Local energies of the spin-3/2 Heisenberg trimerized chain with single-ion anisotropy

Each cell n ∈ ℤ has spins aₙ, bₙ and cₙ of length 3/2 (ħ = 1), and

H = Σₙ [aₙ·bₙ + bₙ·cₙ + 0.75 cₙ·aₙ₊₁ + 0.25 [(aᶻₙ)² + (bᶻₙ)² + (cᶻₙ)²]].

Bound the ground-state energy per cell, e, by Barta's inequality with Jastrow functions.

Bounds are rounded outwards (lower ones down, upper ones and ⟨H⟩ up). Gaps come from the printed bounds.

Turning a₁, c₁, b₂, a₃, c₃, b₄, … by π about z leaves no positive off-diagonal element. The ground state is then nonnegative, so for any ψ > 0, e is an average of the local energy Hψ/ψ per cell over configurations, and at least its minimum. For spins of length s and z component m, put ψ = φ Π √binomial(2s, s + m). A step from m to m ± 1 then contributes s ∓ m in place of a square root. A pattern lists the sites in the order a₁, b₁, c₁, a₂, … and repeats. Single and double arrows are m = ±½ and ±3/2.

For φ = 1 the local energy is 7.875 on ⇑⇑⇑, 2.125 on ⇑⇑↑, −3.125 on ⇑⇑↓, −7.875 on ⇑⇑⇓, −10.125 on ⇑⇓⇑, −9.875 on ⇑⇓↑ and −16.875 on ⇑⇓⇑⇓⇑⇓, and a search of all patterns finds nothing lower than −16.875.

For φ = Πₙ u^((aᶻₙ)² + (bᶻₙ)² + (cᶻₙ)²), lowering aᶻₙ and raising bᶻₙ multiplies φ by u^(−2aᶻₙ + 2bᶻₙ + 2); lowering bᶻₙ and raising cᶻₙ, by u^(−2bᶻₙ + 2cᶻₙ + 2); lowering cᶻₙ and raising aᶻₙ₊₁, by u^(−2cᶻₙ + 2aᶻₙ₊₁ + 2) (with the values before the move).

pattern | local energy | at u = 5/4
⇑⇑⇑ | 7.875 | 7.8750
⇑⇑↑ | 2.125 | 2.1250
⇑⇑↓ | 2.125 − 5.25u⁻² | −1.2350
⇑⇑⇓ | −7.875u⁻⁴ | −3.2256
↑↓↑ | −4.125 − 1.5u² − u⁴ | −8.9102
⇑⇓⇑⇓⇑⇓ | −4.5 − 12.375u⁻⁴ | −9.5688
↑↓↑↓↑↓ | −6 − 1.375u⁴ | −9.3569

Each piece of the local energy depends on at most two consecutive spins, so a configuration is a path through overlapping words, and the lowest is a cycle. The table shows a few, including the lowest from a search of them all, the pattern ⇑⇓⇑⇓⇑⇓, so e ≥ −9.5688.

For φ = Πₙ u^(2 (aᶻₙbᶻₙ + bᶻₙcᶻₙ)) v^((bᶻₙ)²) w^(2 cᶻₙaᶻₙ₊₁), lowering aᶻₙ and raising bᶻₙ multiplies φ by u^(2aᶻₙ − 2bᶻₙ + 2cᶻₙ − 2) v^(2bᶻₙ + 1) w^(−2cᶻₙ₋₁); lowering bᶻₙ and raising cᶻₙ, by u^(−2aᶻₙ + 2bᶻₙ − 2cᶻₙ − 2) v^(−2bᶻₙ + 1) w^(2aᶻₙ₊₁); lowering cᶻₙ and raising aᶻₙ₊₁, by u^(−2bᶻₙ + 2bᶻₙ₊₁) w^(2cᶻₙ − 2aᶻₙ₊₁ − 2).

pattern | local energy | at u = 13/15, v = 15/16, w = 7/8
⇑⇑⇑ | 7.875 | 7.8750
⇑⇑↑ | 3.625 − 1.5u⁻³v⁻²w³ | 1.8686
⇑⇑↓ | 2.125 − 3u⁻¹v⁻²w³ − 2.25w² | −2.2361
⇑⇑⇓ | −3.375w⁴ − 4.5uv⁻²w³ | −4.9510
⇑⇓↑ | −2.375 − 3u⁵v⁻²w⁻³ − 4.5u⁵v⁻²w⁻¹ | −7.7273
↑⇓↑ | −0.625 − 1.5w⁻² − 6u³v⁻²w⁻¹ | −7.6629
⇑⇓⇑⇓⇑⇓ | −4.5 − 3.375u⁶w⁴ − 9u⁷v⁻²w³ | −7.8577

With words of four spins, the search finds no cycle below the pattern ⇑⇓⇑⇓⇑⇓, so e ≥ −7.8577.

A matrix-product state of bond dimension 32 gives e ≤ −7.039. Each row below optimizes one factor for every product of z components of its type and of even degree. Distances count places in the order above. The factors printed above were simplified, so a row of the same type can do better. A gap is the distance to −7.039 as a fraction of that bound's depth below the infinite-temperature energy of 0.9375.

products | factors | e ≥ | gap | some lowest patterns | ⟨H⟩ in ψ | time
one site | 3 | −9.443 | 30% | ⇑⇓⇑⇓⇑⇓, ↑↓↑↓↑↓ | −4.578 | 0.01 s
pairs, distance ≤ 1 | 6 | −7.761 | 9.1% | ⇑⇓⇑⇓⇑⇓, ⇑⇑⇓⇓⇑⇑⇓⇓⇑⇑⇓⇓, ↑↑↓↓↑↑↓↓↑↑↓↓ | −6.686 | 0.04 s
pairs, distance ≤ 2 | 9 | −7.761 | 9.1% | ⇑⇓⇑⇓⇑⇓, ⇑⇑⇓⇓⇑⇑⇓⇓⇑⇑⇓⇓, ⇑↑⇓⇓⇑⇑⇓⇓⇑⇑⇓↓ | −6.702 | 0.1 s
degree ≤ 4, distance ≤ 1 | 15 | −7.583 | 6.8% | ⇑⇓⇑⇓⇑⇓, ↑↓↑↓↑↓, ↑↑↓↓↑↑⇓⇑⇓ | −6.639 | 0.3 s

So local energies and that state give −7.583 ≤ e ≤ −7.039. The lower bound comes from the optimized factors of the row “degree ≤ 4, distance ≤ 1”, by a separate certificate that is not printed. For comparison, locally translation-invariant density matrices on five spins give e ≥ −7.224 (1 s), a gap of 0.185, which is 2.9 times narrower than the 0.544 of local energies. Altogether, with those density matrices, −7.224 ≤ e ≤ −7.039.